13 electrons with spin and two valleys in a two-dimensional parabolic dot

N = 13 electrons with spin and two valleys have H = Σ½(pᵢ² + rᵢ²) + ΣV(rᵢⱼ) on ℝ², in oscillator units, with V = 2/r for each of 78 pair distances r. E is the ground-state energy.

Bounds are rounded outwards (lower ones down, upper ones up). Gaps come from the printed numbers.

Filling shells gives 4 × 1 + 8 × 2 + 1 × 3 = 23 for V = 0, of which 22 is internal. Keeping fractions x of the internal kinetic energy and y of the trap leaves 22√(xy).

Tangent: convexity in r² gives 1/r ≥ 3/(2 × 3.1) − r²/(2 × 3.1³). Over 78 pairs that uses 13 × 2/3.1³ = 0.87275 of the trap, so E ≥ 1 + 22√0.12725 + 234/3.1, at least 84.33.

Pairs: give them 0.9 of the kinetic energy and 0.99 of the trap, as 1.8p²/13 + 0.99r²/26 + 2/r each. Its levels are certified to be at least 1.1340 if even and 1.1506 if odd, and the Young diagram [4³,1] allows the most even pairs, (78 + 3)/2 = 40.5. So E ≥ 1 + 22√(0.1 × 0.01) + 40.5 × 1.1340 + 37.5 × 1.1506 ≥ 90.77. Giving them everything, as Hall and Post do, yields 90.98, which is better.

Onsager: centre a countercharge 13 on the centre of mass, ρ = 0, with surface density ∝ √(4.15² − ρ²). In the plane its potential is at least 9.75π(1 − ρ²/34.445)/4.15, and its self-energy is 50.7π/4.15. Spreading each electron on a sphere of radius 4.15/√39 costs at most √39/4.15. As field energy is positive, ΣV + 0.85712 × ½Σρᵢ² ≥ 2 × (57.571 − 19.563) up to rounding, so E ≥ 1 + 22√0.14288 + 76.016, at least 85.33.

From above, average the C(12, 1) determinants of least quanta at internal frequency Ω. By relative quanta q, with 1/r in units of √(πΩ/2):
q | pairs | ⟨1/r⟩ | product
0 | 117/4 | 1 | 29.250
1 | 35 | 1/2 | 17.500
2 | 45/4 | 1/2 | 5.625
3 | 5/2 | 3/8 | 0.938
The sum is 53.313, so the energy is 1 + 11(Ω + 1/Ω) + 133.636√Ω, and Ω = 0.28 gives E ≤ 114.08.

Relative to the shift 114.08 − 23, the gaps are 33% for the tangent, 25% for pairs and 32% for Onsager, so 90.98 ≤ E ≤ 114.08.

For other N:
N | free | tangent point | tangent bound | radius | Onsager | Ω | upper
6 | 8 | 2.5 | 22.37 | 3.35 | 19.67 | 0.34 | 30.26
12 | 20 | 3.05 | 73.37 | 4.05 | 73.30 | 0.28 | 99.27
14 | 26 | 3.2 | 95.84 | 4.25 | 98.07 | 0.28 | 129.61
26 | 64 | 3.9 | 273.12 | 5.15 | 303.17 | 0.25 | 370.29